Weighted clusters for a Kitaev–Heisenberg–Γ-type model on the star lattice, K = (−1, −1), J = 0.1, Γ = 1

Spins 1/2 with Pauli matrices σ = (X, Y, Z) sit on the infinite star lattice (3.12²). Its 2D cell has six sites (A1 to A6), and A6(1,0) is A6 shifted by (1,0) cells. Each cell's nine bonds form two symmetry classes:
class 1, K₁ = −1: x-bonds A1–A2, A3–A4; y-bonds A1–A6, A4–A5; z-bonds A2–A6, A3–A5 (making triangles)
class 2, K₂ = −1: x-bond A5–A6(1,0); y-bond A2–A3; z-bond A1–A4(0,−1) (making dimers)
H = Σ K σᵞᵢσᵞⱼ + J Σ σᵢ·σⱼ + Γ Σ (σᵅᵢσᵝⱼ + σᵝᵢσᵅⱼ) counts each bond once, with J = 0.1 and Γ = 1. Here γ is the bond's own axis, and α and β are the other two. Bound the ground-state energy per site, e.

Bounds are rounded outwards (lower ones down, upper ones up). Unless stated otherwise, gaps and percentages come from the printed numbers.

Let k₁, k₂ be the means of ⟨σᵞσᵞ⟩ over each class, c₁, c₂ those of ⟨σ·σ⟩ over each class and g₁, g₂ those of ⟨σᵅσᵝ + σᵝσᵅ⟩ over each class. Then e = −k₁ − 0.5 k₂ + 0.1 c₁ + 0.05 c₂ + g₁ + 0.5 g₂. A symmetry that permutes the bonds' axes permutes X, Y and Z with them, by a rotation that includes time reversal if the permutation is odd. One bond is diagonal in Bell states, with levels 0.7, 1.1, −2.9, 1.1. Term by term, e ≥ −(3/2) × 2.9 = −4.3500.

Any state bounds e from above. These repeat a unit along the given cell vectors, perhaps with commuting or disjoint gates on top, so that interval arithmetic can evaluate them on the infinite lattice.
optimized unit | repeated by | e ≤
18 unentangled spins | (1,1) (1,−2) | −1.3285
18 spins with 27 commuting gates exp(−iθSᶻSᶻ), one a bond, in local axes | (1,1) (1,−2) | −1.8707
two 9-site clusters | (1,1) (1,−2) | −1.8246
two 9-site clusters joined by three 4-site and two 3-site gates | (1,1) (1,−2) | −1.9364

For Anderson's cluster bound, spread one cell's total couplings, −6 for k₁, −3 for k₂, 0.6 for c₁, 0.3 for c₂, 6 for g₁ and 3 for g₂, over the matching terms in a cluster, to make an operator W. Averaged over its symmetry copies, ⟨W⟩ = 6e in the ground state, so e ≥ λ/6 for its lowest eigenvalue λ. The weights can be tuned, and other terms added with weights that cancel over equivalent places, since neither changes that average. These are five of 24 clusters tried with tuned weights, each the best trade-off of bound and simplicity in its size range, except II, picked as a weaker contrast:
I, A1 with two of its three neighbours and two further sites: A1, A2, A6, A3, A5(−1,0)
II, a class-2 bond with its four neighbours: A5, A6(1,0), A3, A4, A1(1,0), A2(1,0)
III, a class-2 bond with its four neighbours and one further site: A5, A6(1,0), A1(1,0), A2(1,0), A4, A3, A4(1,−1)
IV, A1 with its three neighbours and four further sites: A1, A4(0,−1), A2, A6, A3(0,−1), A5(0,−1), A3, A5(−1,0)
V, a class-2 bond with its four neighbours and four further sites: A5, A6(1,0), A3, A4, A1(1,0), A2(1,0), A2, A1(0,1), A3(1,0), A4(1,−1)

The table has certified lower bounds on e, with the number of free weights in brackets. The gap is from a row's best bound to the best trial state's energy, relative to that energy's magnitude, 1.9364.
cluster | sites | bonds by class | equal weights | tuned weights | added pair terms | added four-site terms | gap | seconds
I | 5 | 3+2 | −2.2072 | −2.1782 (3) | −2.1525 (25) | −2.1525 (64) | 11% | 0.5
II | 6 | 6+1 | −2.5185 | −2.2212 (3) | −2.1527 (11) | none free | 11% | 0.3
III | 7 | 6+2 | −2.2690 | −2.1307 (18) | −2.0652 (146) | not run | 6.7% | 9
IV | 8 | 6+3 | −2.2569 | −2.0911 (12) | −2.0602 (84) | not run | 6.4% | 10
V | 10 | 6+5 | −2.1076 | −2.0574 (6) | −2.0340 (49) | not run | 5.0% | 10
On V, tuned weights close 29% of the gap from −2.1076 and added pair terms 14%.

Number the sites of V from 1 to 10. Each row's terms share its weight evenly.
for | terms | equal weight | mean in a ground state of that W | tuned weight
k₁ | 1–3, 1–4, 2–5, 2–6 | −4 | 0.492 | −4.5
k₁ | 3–4, 5–6 | −2 | 0.402 | −1.5
k₂ | 1–2 | −0.6 | 0.358 | −1
k₂ | 3–7, 4–8, 5–10, 6–9 | −2.4 | 0.599 | −2
c₁ | 1–3, 1–4, 2–5, 2–6 | 0.4 | 0.444 | 0.6
c₁ | 3–4, 5–6 | 0.2 | 0.346 | 0
c₂ | 1–2 | 0.06 | 0.354 | 0.1
c₂ | 3–7, 4–8, 5–10, 6–9 | 0.24 | 0.584 | 0.2
g₁ | 1–3, 1–4, 2–5, 2–6 | 4 | −0.826 | 4.6
g₁ | 3–4, 5–6 | 2 | −0.642 | 1.4
g₂ | 1–2 | 0.6 | −0.972 | 2
g₂ | 3–7, 4–8, 5–10, 6–9 | 2.4 | −1.440 | 1
Equal weights let g₂ be −1.440 on 3–7 but −0.972 on the equivalent 1–2. Tuning gives these two terms the weights 0.25 and 2.0, and both means become −1.315 in a mixture of the tuned W's lowest states. With these rounded weights, interval Cholesky factorization proves W ≥ −12.3453, so e ≥ −2.0576. The table's −2.0574 comes from a separate certificate, with the weights tuned to seven decimals.

That optimum still tells apart operators that the lattice makes equivalent. Added terms equalize the sets (a), (b) and (c) in turn, each the best of up to four tried, using five of the 43 further free weights.
set | added terms | mean just before its turn | weight
(a) | X₁Y₉, X₁Z₁₀, X₂Y₇, X₂Z₈ | −0.075 | 0.4
(a) | Y₇Z₈, Y₉Z₁₀ | −0.311 | −0.4
(b) | Y₁Z₃, Y₂Z₆, Z₁Y₄, Z₂Y₅ | −0.208 | 0.6
(b) | Z₁X₃, Y₁X₄, Y₂X₅, Z₂X₆ | −0.215 | 0
(b) | X₃Y₄, Z₃X₄, X₅Z₆, Y₅X₆ | −0.286 | −0.6
(c) | X₁Y₆, X₁Z₅, X₂Y₃, X₂Z₄ | −0.057 | 0.1
(c) | X₁Y₇, X₁Z₈, X₂Y₉, X₂Z₁₀ | −0.083 | −0.6
(c) | Y₃Z₈, Y₆Z₁₀, Z₄Y₇, Z₅Y₉ | −0.023 | 0.5
The twelve earlier weights are now −4.7, −1.3, −1.2, −1.8, 0.6, 0, 0.2, 0.1, 4.7, 1.3, 2.1, 0.9. With this rounding, W ≥ −12.2809, so e ≥ −2.0469, a gain of 0.0107. With unrounded weights, the three steps bring 44%, 32% and 24% of the gain. The table's −2.0340 comes from a separate certificate, with all 49 free weights tuned to seven decimals.

The best lower bound is the table's entry for V with added pair terms, whose certificate isn't printed. So −2.0340 ≤ e ≤ −1.9364, which is 0.6079 to 0.7055 below the unentangled state's −1.3285. Diagonalizing 12 sites with periods (1,0) (1,−2) gives an uncertified −1.9203, which the upper bound rules out for the infinite lattice.
uncertified mean | optimum of cluster V | best trial state | difference × coefficient in e
k₁ | 0.4550 | 0.4543 | 0.0007
k₂ | 0.5113 | 0.4374 | 0.0370
c₁ | 0.4275 | 0.4206 | −0.0007
c₂ | 0.4974 | 0.4083 | −0.0045
g₁ | −0.7460 | −0.7379 | 0.0081
g₂ | −1.2899 | −1.1760 | 0.0570
The last column adds up to 0.0976, which is cluster V's gap.

Retuning cluster IV, without added terms, at other values of Γ gives these bounds, beside some of its uncertified means:
Γ | e ≥ | g₁ | g₂
0.25 | −1.0380 | −0.68 | −1.34
0.5 | −1.3831 | −0.74 | −1.33
0.75 | −1.7356 | −0.76 | −1.32
1.25 | −2.4485 | −0.77 | −1.32
1.5 | −2.8070 | −0.78 | −1.32
2 | −3.5260 | −0.78 | −1.33
Used as a trial state at another Γ, the original ground state has energy e + (g₁ + 0.5 g₂)(Γ − 1), which can't be below that row's bound. Since e ≤ −1.9364, Γ = 2 gives g₁ + 0.5 g₂ ≥ (−3.5260 + 1.9364)/1 ≥ −1.590 and Γ = 0.25 gives g₁ + 0.5 g₂ ≤ (−1.0380 + 1.9364)/(−0.75) ≤ −1.197.